Free energy of the spin-½ XY antiferromagnet in a field on the medial martini lattice with two types of bond at T = 4

The infinite medial martini lattice has sites A to F in each cell (x,y). With a bare letter meaning cell 0, the bonds of type 1 are the translates of A–B, A–C, A–E(1,−1), A–F(0,−1), B–E, C–F, D–E, D–F and E–F(−1,0); those of type 2 are the translates of B–C, B–D and C–D. Each site has Pauli matrices X, Y, Z, and H is the sum of XᵢXⱼ + YᵢYⱼ over bonds of type 1, (1/2) XᵢXⱼ + (1/2) YᵢYⱼ over bonds of type 2 and −2 Zᵢ over sites. Bound f = −T ln tr e^(−H/T) per site.

Bounds are rounded outwards (lower ones down, upper ones up). Gaps and their scale Δ come from the printed numbers, and Δ is rounded up.

Cover the lattice with copies of a tile of N sites. The product of their Gibbs states gives Nf ≤ −T ln tr e^(−H_tile/T) + ⟨cut bonds⟩ (Gibbs–Bogoliubov). For a lower bound, put bonds related by H's symmetries in one class, and divide each coupling in the tile by the share of its class that the tiles keep. H is then the mean of that tiling's symmetric images, and as f is concave in H, Nf is at least the scaled tile's free energy.

The tile 1 = A, 2 = B, 3 = C, 4 = D, 5 = E, 6 = F has these levels, with Sᶻ = ΣZᵢ/2.
Sᶻ = 0: the characteristic polynomial has the factor E³ − 4E² − 11E + 26, and the levels are (−3 − √113)/2, −5, (5 − √193)/2, (−3 − √33)/2 (×2), −2.897 (×2), −1 (×2), 0 (×2), (−3 + √33)/2 (×2), 1.741 (×2), 3, (−3 + √113)/2, 5.155 (×2), (5 + √193)/2
Sᶻ = ±1: −5.763, −4.414 (×2), −3.486 (×2), −1, −0.646, 0.248 (×2), 1.024, 2.558 (×2), 4.094 (×2), 8.385
Sᶻ = ±2: on ↑↑↑↑↑↓, ↑↑↑↑↓↑, ↑↑↑↓↑↑, ↑↑↓↑↑↑, ↑↓↑↑↑↑, ↓↑↑↑↑↑, [0, 0, 2, 2, 0, 0; 0, 0, 2, 0, 2, 0; 2, 2, 0, 1, 1, 0; 2, 0, 1, 0, 1, 2; 0, 2, 1, 1, 0, 2; 0, 0, 0, 2, 2, 0] gives 1 − √17, (−1 − √17)/2 (×2), (−1 + √17)/2 (×2), 1 + √17
Sᶻ = ±3: 0
These are without the field, which adds −4 Sᶻ.
With them unrounded, the trace is e^(3) + e^(2.78) + 2e^(2.64) + e^(2.44) + 2e^(2.10) + … ≈ 176.32, and the cut bonds average zero, so f ≤ −3.4482. It lacks a class of bond, and so gives no lower bound.

These are the bounds from the tiles found to keep the most squared coupling, with times that leave out that search.
N | bonds kept | f ≥ | f ≤ | time
6 | 9 of 12 | – | −3.4482 | 0.02 s
12 | 19 of 24 | −3.6164 | −3.4600 | 2 s

Now order the sites by y, then x, then letter. Give each a shield, a few earlier sites, and let h be its bonds to earlier sites plus its field. By strong subadditivity, f is at least the mean over sites of ⟨h⟩ − T[S(site and shield) − S(shield)]. Each term alone is at least −T ln λmax(R), where R is e^(−h/T) traced over the site.
A has the earlier neighbours E(1,−1), F(0,−1), and R has eigenvalues 2.255, 2.483, 2.570, 2.798. Its shield then grows by F(−1,0), E(2,−1).
B has the earlier neighbour A, and R has eigenvalues 2.367, 2.410. Its shield then grows by F(−1,0), E(2,−1), F(1,−1).
C has the earlier neighbours B, A, and R has eigenvalues 2.288, 2.395, 2.449, 2.557. Its shield then grows by F(−1,0), E(2,−1).
D has the earlier neighbours C, B, and R has eigenvalues 2.255, 2.310, 2.332, 2.387. Its shield then grows by F(−1,0), E(2,−1).
E has the earlier neighbours D, B, F(−1,0), and R has eigenvalues 2.367 (×2), 2.410 (×2), 2.604, 2.737, 3.213, 3.259. Its shield then grows by E(−1,0).
F has the earlier neighbours D, C, and R has eigenvalues 2.255, 2.483, 2.570, 2.798. Its shield then grows by E(2,−1), F(1,−1).
So −(2/3) ln(2.798 × 2.410 × 2.557 × 2.387 × 3.259 × 2.798) gives f ≥ −3.96. The Markov entropy decomposition instead minimizes that mean over density matrices that agree wherever their images under H's symmetries overlap, with shields grown to k sites. Its gap to the best tiling's f ≤ −3.4600 is given relative to Δ = 0.763, the most that the best lower bound lets f lie below −T ln 2.
k | unknown averages | f ≥ | gap/Δ | time
1 | 42 | −3.5505 | 12% | 0.2 s
2 | 48 | −3.5487 | 12% | 0.2 s
3 | 159 | −3.5349 | 9.8% | 0.3 s
4 | 686 | −3.5348 | 9.8% | 1 s

These are some uncertified averages in the density matrices that attain those bounds, with a dash where none of them holds the sites.
average | k = 1 | k = 2 | k = 4
⟨XX⟩ on A, B | −0.179 | −0.179 | −0.176
⟨XX⟩ on A, E(1,−1) | −0.169 | −0.167 | −0.153
⟨XX⟩ on B, C | −0.046 | −0.047 | −0.049
⟨Z⟩ on A | 0.387 | 0.388 | 0.391
⟨Z⟩ on B | 0.415 | 0.416 | 0.418
⟨XX⟩ on B, F(−1,0) | 0.250 | 0.037 | 0.032
⟨XX⟩ on A, F(−1,0) | – | −0.133 | −0.007
⟨XX⟩ on D, F(−1,0) | 0.250 | 0.422 | 0.033

For comparison, the high-temperature series −T ln 2 − (29/8)T⁻¹ + (7/8)T⁻² + (1763/192)T⁻³ is no bound. It is set beside the bounds on f here.
T | k = 3 ≥ | tiles ≤ | series
16 | −11.312 | −11.286 | −11.311
8 | −5.971 | −5.924 | −5.967
4 | −3.535 | −3.460 | −3.481
2 | −2.571 | −2.473 | −1.832
1 | −2.241 | −2.140 | 5.739